Temple and Schur bounds for Ni₂Mn₂ as a centred triangle

Sites 1, 2 are Ni²⁺ (s = 1); sites 3, 4 are Mn²⁺ (s = 5/2). H = Σ J Sᵢ·Sⱼ over 6 bonds (model values, cm⁻¹):
J = 8 on 2–4
J = 6 on 2–3
J = 4 on 1–2, 1–3, 1–4
J = 3 on 3–4
Bound E(S), the lowest energy of total spin S, and find the ground state's spin.

Bounds are rounded outwards (lower ones down, upper ones up), and the squared elements w and the terms of Schur's sum are rounded up. Errors and differences come from the printed numbers.

With S(…) summing spins, H is H₀ = 3 S₃·S₄ + 6 S₂·S(3,4) + 4 S₁·S(2,3,4) plus V = 2 S₂·S₄. If S(3,4) and S(2,3,4) have spins a and b, H₀ has Kambe's levels ε = −1.5 a(a+1) + b(b+1) + 2 S(S+1) − 36.25. Also 2 S₂·S₄ ≥ −2×1×(5/2 + 1) = −7.

By Weyl, a sector's nth level is at least its nth ε − 7; ρ is this bound for n = 2. Its first Kambe state has ⟨H⟩ = η ≥ E, where each bond of V adds J × projection factors × the dot product of the groups it joins. V's squared elements w to other states follow from 6j symbols, and only nonzero ones are listed. Temple gives E ≥ η − Σw/(ρ − η) if η < ρ. The Schur complement gives E ≥ L if L < ρ and Σ w/(ε − 7 − L) ≤ η − L.

S = 1, 7 multiplets: (a, b) = (3, 2) at ε = −44.25, (2, 1) at −39.25, (1, 0) at −35.25, (2, 2) at −35.25, …
  η = −44.25 + 2×(1/2)×(−4) = −48.25, and ρ = −46.25.
  To (2, 2) at −35.25: w = 2²×27/10 = 10.8
  Temple: E ≥ −48.25 − 10.8/2 ≥ −53.650, worse than Weyl's −51.25.
  Schur: L = −49.7 works, as 10.8/7.45 ≤ 1.4497 ≤ 1.45.

S = 2, 9 multiplets: (a, b) = (4, 3) at ε = −42.25, (3, 2) at −36.25, (2, 1) at −31.25, (3, 3) at −30.25, …
  η = −42.25 + 2×(1/2)×(−5) = −47.25, and ρ = −43.25.
  To (3, 3) at −30.25: w = 2²×15/7 < 8.572
  Temple: E ≥ −47.25 − 8.572/4 ≥ −49.393, worse than Weyl's −49.25.
  Schur: L = −48.045 works, as 8.572/10.795 ≤ 0.7941 ≤ 0.795.

S = 0, 3 multiplets: (a, b) = (2, 1) at ε = −43.25, (1, 1) at −37.25, (0, 1) at −34.25.
  η = −43.25 + 2×(1/2)×(−3) = −46.25, and ρ = −44.25.
  To (1, 1) at −37.25: w = 2²×8/3 < 10.667
  Temple: E ≥ −46.25 − 10.667/2 ≥ −51.584, worse than Weyl's −50.25.
  Schur: L = −48.666 works, as 10.667/4.416 ≤ 2.41554 ≤ 2.416.

Diagonalization certifies −49.1513 ≤ E(1) ≤ −49.1512. Errors from that upper end, relative to η − E ≈ −48.25 + 49.1512 = 0.9012, with Schur and Ritz keeping the lowest Kambe states exactly:
  Weyl: ≥ −51.25 (233%)
  Temple: ≥ −53.650 (499%)
  1 to 2 states: ≥ −49.7 (61%), ≤ −48.25 (100%)
  4 to 6 states: ≥ −49.193 (4.6%), ≤ −49.091 (6.7%)
Second-order perturbation theory, −48.25 − 10.8/9 ≈ −49.450, is too low by 33% of η − E.

For other spins Weyl gives E(3) ≥ −44.25 from (5, 4), E(4) ≥ −28.25 from (5, 4), E(5) ≥ −8.25 from (5, 4), and no less for the rest. So S = 1 is lowest, by between −48.666 + 49.1512 = 0.4852 and −47.25 + 49.1513 = 1.9013 cm⁻¹.